Ground-state conditions on ⟨Z⟩ for the mixed-field Ising antiferromagnet on the honeycomb lattice with third-neighbour bonds, J = (1, 0.2), g = 3, h = 1.5

Spins 1/2 with Pauli matrices X, Y, Z sit on the infinite honeycomb lattice with third-neighbour bonds. Its 2D cell has two sites (A1, A2), and A2(−1,0) is A2 shifted by (−1,0) cells. Each cell's six bonds form two symmetry classes:
class 1, J₁ = 1: A1–A2, A1–A2(−1,0), A1–A2(0,−1) (first neighbours, making a connected net)
class 2, J₂ = 0.2: A1–A2(1,−1), A1–A2(−1,1), A1–A2(−1,−1) (third neighbours, making separate nets)
H = Σ J ZᵢZⱼ − h Σ Xᵢ − g Σ Zᵢ counts each bond once, with g = 3 and h = 1.5. Bound m, the mean of ⟨Z⟩ over the sites, from both sides, for every periodic state that has the least energy per site, e.

Bounds and ranges are rounded outwards (lower ends down, upper ends up). Widths and percentages come from the printed numbers.

Let z₁, z₂ be the means of ⟨ZZ⟩ over each class, x that of ⟨X⟩ over the sites and m that of ⟨Z⟩ over the sites. Then e = 1.5 z₁ + 0.3 z₂ − 1.5 x − 3m. A ground state is stationary, ⟨[H, O]⟩ = 0 for any local O. It is also stable, ⟨P†[H, P]⟩ ≥ 0, as no local operator P can lower its energy (Bratteli–Kishimoto–Robinson). Both conditions are linear in the state, so they survive averaging over symmetries.

Call A1 site 0 and its neighbours A2, A2(−1,0), A2(0,−1), A2(1,−1), A2(−1,1), A2(−1,−1) sites 1 to 6. Then
  [H, Z₀]/2i = 1.5 Y₀
  [H, Y₀]/2i = 3X₀ − 1.5 Z₀ − X₀Z₁ − X₀Z₂ − X₀Z₃ − 0.2 X₀Z₄ − 0.2 X₀Z₅ − 0.2 X₀Z₆
For P = aZ₀ + ibY₀, stability reads a²(1.5 x) + 2ab(1.5) + b²(3m + 1.5 x − 3z₁ − 0.6 z₂) ≥ 0 for all real a and b. In particular a = ±b gives 3x + 3m − 3z₁ − 0.6 z₂ + 3 ≥ 0 and 3x + 3m − 3z₁ − 0.6 z₂ − 3 ≥ 0.
Stationarity of Y₀Z₁, with equivalent strings merged, is
  −x + 3⟨X₀Z₁⟩ + 1.5 ⟨Y₀Y₁⟩ − 1.5 z₁ − 2⟨X₀Z₁Z₂⟩ − 0.4 ⟨X₀Z₁Z₄⟩ − 0.2 ⟨X₀Z₁Z₆⟩ = 0.

Any state bounds e from above. These repeat a unit along the given cell vectors, perhaps with commuting or disjoint gates on top, so that interval arithmetic can evaluate them on the infinite lattice.
optimized unit | repeated by | e ≤
two unentangled spins | (1,0) (0,1) | −2.4405
two spins with 6 commuting gates exp(−iθSᶻSᶻ), one a bond, in local axes | (1,0) (0,1) | −2.4651
one 16-site cluster | (3,−2) (1,2) | −2.4618
one 16-site cluster joined by three 4-site gates | (3,−2) (1,2) | −2.4713

The matrix ⟨P†Q⟩ over any list of operators is positive semidefinite in every state. A ground state averaged over symmetries keeps its energy, so entries can be equated under translations and 12 point operations, and many vanish or coincide by spin symmetries and time reversal. Optimizing over the remaining entries, or moments, is a semidefinite program, whose dual certificate is verified in interval arithmetic. The list is centred on A1, with 1 included, and reach is the sum of an operator's sites' distances from the centre, in bonds. This positivity uses X, Y, Z to reach 2 (75); H's own bond strings to reach 5 (114); other Pauli strings on bonds to reach 1 (48). Stability uses X, Y, Z to reach 1 (21); bond strings to reach 1 (54). The equations come from those short products O of two listed operators whose commutator needs no new moment. Each row minimizes and maximizes m, and also e where no trial energy is assumed.
row | constraints | moments | equations | m | width, of the possible 2 | e | seconds for m
1 | positivity, and e at most the unentangled state's | 823 | 0 | 0.218 to 0.581 | 18% | ≥ −2.4898 | 3
2 | positivity, and e at most the best trial state's | 823 | 0 | 0.284 to 0.515 | 12% | ≥ −2.4898 | 3
3 | positivity and stationarity, with no trial state | 823 | 33 | −0.975 to 0.602 | 79% | −2.4895 to 4.9697 | 3
4 | row 3, and stability for P on one site | 823 | 33 | 0.328 to 0.502 | 8.7% | −2.4895 to −2.3559 | 4
5 | row 3, and stability for sums of one-site operators | 823 | 33 | 0.342 to 0.492 | 7.5% | −2.4895 to −2.4183 | 4
6 | row 5, with bond strings in those sums | 1140 | 69 | 0.367 to 0.487 | 6.0% | −2.4883 to −2.4470 | 5
7 | row 6 without stationarity | 1140 | 0 | 0.354 to 0.492 | 6.9% | −2.4895 to −2.4424 | 7
8 | row 6, and e at most the best trial state's | 1140 | 69 | 0.367 to 0.470 | 5.2% | ≥ −2.4883 | 7
9 | row 8 with longer lists | 2985 | 266 | 0.370 to 0.469 | 5.0% | ≥ −2.4847 | 58

Row 9 takes X, Y, Z to reach 3 (165) for positivity and X, Y, Z to reach 2 (75) for stability. The trial energy alone (row 2) leaves a window of 0.231, stability and stationarity alone (row 6) leave 0.12, and together (row 8) they leave 0.103. With no wavefunction at all, the conditions prove e ≤ −2.4470, which beats the unentangled state but not the best one.

The rows' certificates aren't printed. Row 9 gives the best lower bound on e, and a trial state the best upper one. So −2.4847 ≤ e ≤ −2.4713, which is 0.0308 to 0.0442 below the unentangled state's −2.4405. Diagonalizing 16 sites with periods (3,−2) (1,2) gives an uncertified −2.4869, which the lower bound rules out for the infinite lattice.
The result is 0.370 ≤ m ≤ 0.469, from row 9. The unentangled state has 0.352, which is ruled out, and the best trial state has 0.404. Row 8 also bounds other symmetry-averaged means:
mean | proved range
z₁ | −0.181 to 0.061
z₂ | −0.149 to 0.160
x | 0.706 to 0.802
ZZ on A1–A1(1,0) (2 steps apart) | 0.285 to 0.422
ZZ on A1–A1(1,1) (2 steps apart) | 0.211 to 0.426
ZZ on A1–A2(1,0) (3 steps apart) | −0.152 to 0.216

At other fields, row 6 needs no trial state to give:
h | m | e | width of e's range, relative to its lower end
0.5 | 0.118 to 0.561 | −1.9033 to −1.6545 | 13%
1 | 0.266 to 0.520 | −2.1518 to −2.0405 | 5.2%
2 | 0.416 to 0.457 | −2.8845 to −2.8676 | 0.59%
2.5 | 0.417 to 0.430 | −3.3083 to −3.2996 | 0.26%
3.5 | 0.379 to 0.382 | −4.1932 to −4.1900 | 0.076%